Delsarte–Yudin bounds for 63 particles on the sphere S² with the soft-core repulsion 1/(1 + (r/0.6)⁶)

N = 63 classical particles lie on the unit sphere in ℝ³, and r is the chord between two. The energy E sums 1/(1 + (r/0.6)⁶) over all 1953 pairs, and E₀ is its minimum. Particles may coincide.

Bounds are rounded outwards (lower ones down, upper ones up). Gaps and the slack on the trial come from the printed bounds, and shares of the slack are rounded so that they add up.

Write 1/(1 + (r/0.6)⁶) as f(t), with t = x·y = 1 − r²/2. The zonal polynomials of S² are P₁ = t, P₂ = (3t² − 1)/2, P₃ = (5t³ − 3t)/2, P₄ = (35t⁴ − 30t² + 3)/8, P₅ = (63t⁵ − 70t³ + 15t)/8, … By the addition theorem, each structure factor S_k = 1 + (2/63) Σ_pairs P_k(t) is a sum of squares. For h = Σ c_k P_k,
E = 1984.5 c₀ − 31.5 h(1) + Σ_pairs (f − h) + 31.5 Σ_(k≥1) c_k S_k,
so E₀ ≥ 1984.5 c₀ − 31.5 h(1) if h ≤ f and c₁, c₂, … ≥ 0. Numerically f = 0.108 + 0.271 P₁ + 0.323 P₂ + 0.275 P₃ + 0.173 P₄ + 0.0634 P₅ − 0.0204 P₆ − 0.0653 P₇ − 0.0744 P₈ + … The negative P₆ term rules out h = f.

Linear programs find h, and interval arithmetic proves h ≤ f. The dual optimum (uncertified) gives a particle w partners at each contact point t, and its first negative S_k shows the least degree worth trying next.
degree | t (w) with w ≥ 0.01 | f(t) | lower bound | next S_k ≤ −0.002 (k ≤ 30) | seconds
1 | −0.016 (62) | 0.006 | 10 | S₂ = −30 | 0.02
2 | −1 (15.5), 0.311 (46.5) | 0.001, 0.018 | 26 | S₃ = −33 | 0.02
3 | −0.585 (31), 0.551 (31) | 0.001, 0.061 | 60.5 | S₄ = −22 | 0.06
4 | −1 (6.9), −0.303 (31.7), 0.661 (23.4) | 0.001, 0.003, 0.13 | 98.5 | S₅ = −24 | 0.07
5 | −0.792 (16.1), −0.075 (26.1), 0.669 (18.1), 1 (1.6) | 0.001, 0.005, 0.139, 1 | 134.14 | S₆ = −11 | 0.04
7 | −1 (2.9), −0.676 (16.3), −0.035 (22.5), 0.636 (17.9), 1 (2.4) | 0.001, 0.001, 0.005, 0.108, 1 | 139.28 | S₉ = −3.5 | 0.04
9 | −0.979 (3.6), −0.659 (16.1), −0.026 (22.2), 0.639 (17.8), 1 (2.3) | 0.001, 0.001, 0.005, 0.11, 1 | 139.36 | S₁₀ = −5.4 | 0.04
12 | −1 (2.2), …, −0.166 (10.4), 0.058 (13.5), 0.643 (17.4), 1 (2.3) | 0.001, …, 0.004, 0.007, 0.114, 1 | 139.82 | S₁₉ = −1.0 | 0.04
30 | −0.996 (2.4), …, −0.156 (10.6), 0.062 (13), 0.643 (17.4), 1 (2.3) | 0.001, …, 0.004, 0.007, 0.114, 1 | 139.82 | – | 0.08

The best of 300 descents puts the particles on 20 sites, to within r = 0.02: 4 sites holding 4, 15 sites holding 3 and 1 site holding 2. Between sites t runs from −1 to 0.719. Its S_k start 0.0099, 0.024, 0.018, 0.032, 0.060, 1.4, 1.1, 18. Its verified energy gives 139.82 ≤ E₀ ≤ 143.07. Random positions average 211.83, so the correlation energy (the amount that the upper bound saves) is 68.76. Relative to the correlation energy, the gap is 194% at degree 1, 170% at 2, 120% at 3, 65% at 4, 13% at 5, 5.5% at 7, 5.4% at 9, 4.7% at 12 and 4.7% at 30.

A short certificate is exactly
h = 0.08592 + 0.2153 P₁ + 0.2552 P₂ + 0.2178 P₃ + 0.1411 P₄ + 0.0665 P₅ + 0.0181 P₆,
with h ≤ f proved on 23 subintervals. It has h(1) = 0.99992 against f(1) = 1, so E₀ ≥ 139.01. Its slack on the trial is 4.06. From unrounded values, the S_k supply 35.6% of that, including S₂ (4.7%), S₃ (3.0%), S₄ (3.5%), S₅ (3.1%) and S₆ (19.7%). The table shares out the rest, assigning the trial's pairs to the nearest local minimum of f − h.
t | P₁, P₂, P₃, P₄, P₅, P₆ | f | h | pairs | share of slack
−1 | −1, 1, −1, 1, −1, 1 | 0.00073 | 0.00072 | 100 | 0.5%
−0.675 | −0.675, 0.183, 0.244, −0.425, 0.322, −0.044 | 0.00124 | 0.00106 | 542 | 5.0%
−0.035 | −0.035, −0.498, 0.052, 0.37, −0.065, −0.304 | 0.00523 | 0.00508 | 681 | 10.6%
0.636 | 0.636, 0.107, −0.311, −0.426, −0.239, 0.076 | 0.10788 | 0.10776 | 560 | 48.1%
1 | 1, 1, 1, 1, 1, 1 | 1.00000 | 0.99992 | 70 | 0.2%

The same h gives E₀ ≥ 0.04296N² − 0.49996N for every N.
N | lower | trial's sites × occupancy | upper
61 | 129.35 | 3×4 + 15×3 + 2×2 | 133.43
62 | 134.14 | 6×4 + 12×3 + 1×2 | 138.51
63 | 139.01 | 4×4 + 15×3 + 1×2 | 143.07
64 | 143.96 | 10×4 + 8×3 | 147.88
65 | 149.00 | 12×4 + 5×3 + 1×2 | 153.48

Must particles come close? If all pairs have r ≥ r₀, h ≤ f is only needed there, and degree 30 gives E ≥ 140.36 for r₀ = 0.05, E ≥ 142.50 for r₀ = 0.1 and E ≥ 152.07 for r₀ = 0.2. The last exceeds the upper bound, so every ground state has a pair with r < 0.2.